The band edge of a layered potential

(a) A particle on the line has H = −d²/dx² + V (ħ²/2m = 1). V is periodic, and each period has layers of widths w = (1/2, 1/4, 1/4) and heights h = (0, 4, 8). Enclose the bottom E₀ of the spectrum.
(b) As in (a), with h = (0, 6, 8).

Bounds are rounded outwards (lower ones down, upper ones up), the free gap is rounded down, and the rank-one test's sum is rounded up. Percentages come from the rounded numbers as printed.

(a) The bottom belongs to a periodic function, and H ≥ V + W′ − W² for any W. The mean of V is μ = (1 + 2) = 3, an upper bound. With W′ = μ − V, W passes the interfaces at 0, 3/2, 5/4, 0 plus a constant, so centring it gives E₀ ≥ 3 − (3/4)² = 39/16 = 2.4375.

On one period −d²/dx² ≥ Δ(1 − |1⟩⟨1|), with Δ ≤ 4π²/(Σw)², the free gap, and |1⟩ the normalized constant. By Cauchy–Schwarz, H ≥ E if E < Δ and Σw/(h + Δ − E) ≤ Σw/Δ. Here 4π² > 39 = Δ, and E = 68/25 passes the rank-one test: 25/1814 + 25/4028 + 25/4428 ≤ 0.0256342 ≤ 1/39. So E₀ ≥ 68/25 = 2.72.

For an upper bound let g be periodic with mean zero and g″ = V − μ, so that ∫Vg = −∫g′². At depth t in each layer, the first-order correction is
  g = −1/32 + 7t/8 − 3t²/2: ∫g′² = 13/128, ∫g² = 77/30720
  g = 1/32 − 5t/8 + t²/2: ∫g′² = 49/768, ∫g² = 27/40960
  g = −3/32 − 3t/8 + 5t²/2: ∫g′² = 37/768, ∫g² = 17/8192
In all ∫g′² = 41/192, ∫g² = 161/30720 and ∫(V − μ)g² = 9/2560. So 1 + g gives E₀ ≤ 3 + (−41/192 + 9/2560)/(1 + 161/30720) = 86191/30881 < 2.79107.

So 2.72000 ≤ E₀ ≤ 2.79107, a gap of 34% of the depth below V's mean (0.209). Numerically (uncertified) E₀ ≈ 2.790811. On the same scale the lower bounds 2.43750 and 2.72000 miss it by 169% and 34%, and the upper bounds 3.00000 and 2.79107 by 100% and 0.12%.

(b) The mean of V is μ = (3/2 + 2) = 7/2, an upper bound. With W′ = μ − V, W passes the interfaces at 0, 7/4, 9/8, 0 plus a constant, so centring it gives E₀ ≥ 7/2 − (7/8)² = 175/64 > 2.7343.

Here 4π² > 39 = Δ, and E = 19/6 passes the rank-one test: 3/215 + 3/502 + 3/526 ≤ 0.0256331 ≤ 1/39. So E₀ ≥ 19/6 > 3.1666.

At depth t in each layer, the first-order correction is
  g = −1/64 + 15t/16 − 7t²/4: ∫g′² = 199/1536, ∫g² = 397/122880
  g = 1/64 − 13t/16 + 5t²/4: ∫g′² = 217/3072, ∫g² = 121/98304
  g = −7/64 − 3t/16 + 9t²/4: ∫g′² = 63/1024, ∫g² = 337/163840
In all ∫g′² = 67/256, ∫g² = 267/40960 and ∫(V − μ)g² = 21/20480. So 1 + g gives E₀ ≤ 7/2 + (−67/256 + 21/20480)/(1 + 267/40960) < 3.2410.

So 3.1666 ≤ E₀ ≤ 3.2410, a gap of 29% of the depth below V's mean (0.259). Numerically (uncertified) E₀ ≈ 3.24084. On the same scale the lower bounds 2.7343 and 3.1666 miss it by 196% and 29%, and the upper bounds 3.5000 and 3.2410 by 100% and 0.062%.